Stark shift of 3-fluoroisoxazole at 8 kV/cm

Treat 3-fluoroisoxazole (SMILES Fc1ccon1) as a rigid rotor with principal axes a, b and c, ignoring nuclear spin. Its calculated dipole (B3LYP/def2-SVPD) is 1.42 D along the a axis and 3.22 D along the b axis. With no angular momentum about the field, a state is a function of the field's direction n = (x, y, z) in the frame (a, b, c). In GHz, with its rounded rotational constants, a coupling of 0.5034 per D·kV/cm and L = −i n×∇ on the unit sphere,

H = 9.62 L_x² + 3.66 L_y² + 2.65 L_z² − 5.7x − 13y.

Bound its lowest eigenvalue E, and how well 8 kV/cm orients the dipole. All claims are about this model, not about experiment.

Bounds, including derived ones and any figure marked "at least", are rounded outwards (lower ones down, upper ones up), and the field term's minimum is rounded down. Gaps and percentages come from the printed bounds.

The field term alone gives E ≥ −14.1948. To use the kinetic energy, take Barta's bound E ≥ min Hψ/ψ with ψ = exp(k·n). The linear part of this local energy is (6.31k_x − 5.7)x + (12.27k_y − 13)y, when k_z = 0, and the rest is −9.62(n×k)_x² − 3.66(n×k)_y² − 2.65(n×k)_z². Cancelling the linear part, with k ≈ (0.903, 1.06, 0), proves E ≥ −13.79. The better choice k = (0.4, 0.64, 0) has

Hψ/ψ ≈ −3.176x − 5.147y − 1.085x² + 1.357xy − 0.424y² − 4.526z².

Add 4.53(x² + y² + z² − 1), which is zero, and complete the squares:

3.445(x + 0.1969y − 0.461)² + 3.972(y − 0.5691)² + 0.004048z² − 6.549.

Done in exact fractions, this gives E ≥ −6.55.

From above, k = (0.6, 0.85, 0) has |⟨n⟩| = coth 2|k| − 1/(2|k|) = 0.551085, with |k| = 1.04043, and energy (0.551085/1.04043)(3.155·0.6² + 6.135·0.85² − 5.7·0.6 − 13·0.85). Hence E ≤ −4.714.

For a convergent ladder, keep the spherical harmonics up to J, and within the rest replace the field term by its minimum, about −14.1948. That lowers H and leaves only shell J + 1 coupled; higher shells lie above 2.65(J + 2)(J + 3) − 14.1948. At J = 0 the coupled levels solve E = −5.7²/[3(−7.88 − E)] − 13²/[3(−1.92 − E)], the rest of shell 1 lies at −0.91, and the bound is the least of all these.

J | lower | Ritz (upper) | gap/|E| | time
0 | −11 | 0 | 230% | 4 ms
1 | −5.12 | −4.39 | 15% | 5 ms
2 | −4.789 | −4.772 | 0.36% | 5 ms
3 | −4.78398 | −4.78379 | 0.0040% | 6 ms
4 | −4.7839385 | −4.7839374 | 2.3×10⁻⁵% | 8 ms
5 | −4.7839384 | −4.7839383 | 2.1×10⁻⁶% | 10 ms

So the exponentials miss E by 37% from below and 1.5% from above, and the ladder passes them at J = 1 and J = 2. Second-order perturbation theory, −(5.7²/6.31 + 13²/12.27)/3 = −6.31, is too low by at least 1.5. Harmonic libration about the field, with quanta 8.674 and 15.68, gives half their sum less 14.1948, or −2.018, too high by at least 2.7. Taken alone, the dipole along a gives [−1.4730, −1.4729] and the dipole along b gives [−3.8087, −3.8086]; their sum is too low by at least 0.49.

E is concave in the field, and its slope against the relative field is −√(5.7² + 13²)⟨cos⟩, for the angle between dipole and field. At 7.92 and 8.08 kV/cm it is at least −4.70603 and −4.86219, against at most −4.78393 midway. So (−4.70603 + 4.78393)/0.01 ≤ √(5.7² + 13²)⟨cos⟩ ≤ (−4.78393 + 4.86219)/0.01, and for 3-fluoroisoxazole ⟨cos⟩ lies in [0.5487, 0.5514]. The last Ritz state has ⟨n⟩ = (0.324, 0.459, 0), uncertified, for a dipole along (0.402, 0.916, 0). The next eigenvalue of this H, 6.31 above E without a field, lies in [4.530793, 4.530794] by the last row's matrices, which is 9.31473 to 9.31474 above it.

Gaps and ratios use the printed bounds unless stated. Intermediate decimals and uncertified values are each rounded from full precision, but the libration estimate uses the printed ones. The comparisons with E use the table's best bounds, which are tighter than the worked exponentials'.